Frustrating spins 1/2 on a supertetrahedron

All 10 sites have spin s = 1/2. H = Σ J Sᵢ·Sⱼ over 24 bonds:
J = 4 on 1–5, 1–6, 1–7, 2–5, 2–8, 2–9, 3–6, 3–8, 3–10, 4–7, 4–9, 4–10
J = −1 on 5–7, 5–9, 6–7, 6–10, 7–9, 7–10, 8–9, 8–10, 9–10
J = x on 5–6, 5–8, 6–8
As x rises from 0, bound the first point x* at which the ground state's total spin changes.

Bounds are rounded outwards (lower ones down, upper ones up), and the intercepts and slopes of the states' lines are rounded up. Percentages come from the printed bounds.

Write H = A + xB. For x ≤ 0, Lieb–Mattis applies to the sublattices {1,2,3,4} and {5…10}, of spins 4×1/2 = 2 and 6×1/2 = 3, so S = 1. Let E be the lowest energy with S = 1, and F that of the other 5 sectors. Certified diagonalization (<0.1 s) gives, at x = 0:
S | multiplets | energy ≥ | slope ⟨B⟩ ≤
0 | 42 | −16.444 | −0.524
1 | 90 | −20.853 | 0.646
2 | 75 | −16.291 | 0.639
3 | 35 | −9.063 | 0.708
4 | 9 | −0.251 | 0.751
The one sector left out has energy ≥ 9.749.

Split B into solvable pieces, with S(…) summing spins:
  0.5 S(5,6,8)² ≥ 0.5×(1/2)×(3/2) = 0.375
Subtract the squares' s(s+1) terms, 1.5×0.75 = 1.125. So B ≥ 0.375 − 1.125 = −0.75. By Weyl, F ≥ −16.444 − 0.75x while E's state at x = 0 gives E ≤ −20.852 + 0.646x, so x* ≥ 4.408/1.396 ≥ 3.15.

E and F are concave, so they lie above their chords and below their states' lines ⟨A⟩ + x⟨B⟩. The spin holds while one of E's lines is under F's chords, and has changed once one of F's lines is under E's chords. A coarse scan first finds the spin changed at x = 5, so start there.
x = 5: E ≥ −18.12 with line −19.989 + 0.374x, and F ≥ −19.918 (S = 0) with line −16.233 − 0.736x.
  −19.989 + 0.374x minus F's chord is −3.545 at 0 and 1.799 at 5, so x* ≥ 5×3.545/5.344 ≥ 3.31.
  −16.233 − 0.736x minus E's chord is 4.62 at 0 and −1.793 at 5, so x* ≤ 5×4.62/6.413 ≤ 3.61.
x = 3.5: E ≥ −18.79 with line −20.565 + 0.508x, and F ≥ −18.818 (S = 0) with line −16.269 − 0.727x.
  −20.565 + 0.508x minus F's chord is −4.121 at 0 and 0.031 at 3.5, so x* ≥ 3.5×4.121/4.152 ≥ 3.4738.
  −16.269 − 0.727x minus E's chord is 4.584 at 0 and −0.0235 at 3.5, so x* ≤ 3.5×4.584/4.6075 ≤ 3.4822.

So 3.4738 ≤ x* ≤ 3.4822. The width is 0.24% of the lower end, and Weyl's bound reached 91% of that end. To first order in x, S = 0 would cross at (−16.444 + 20.853)/(0.646 + 0.524) ≈ 3.77. Classical spins start to cant near 2.73. Further diagonalization finds a ground state with S = 0 at x = 3.49, 5 and 10.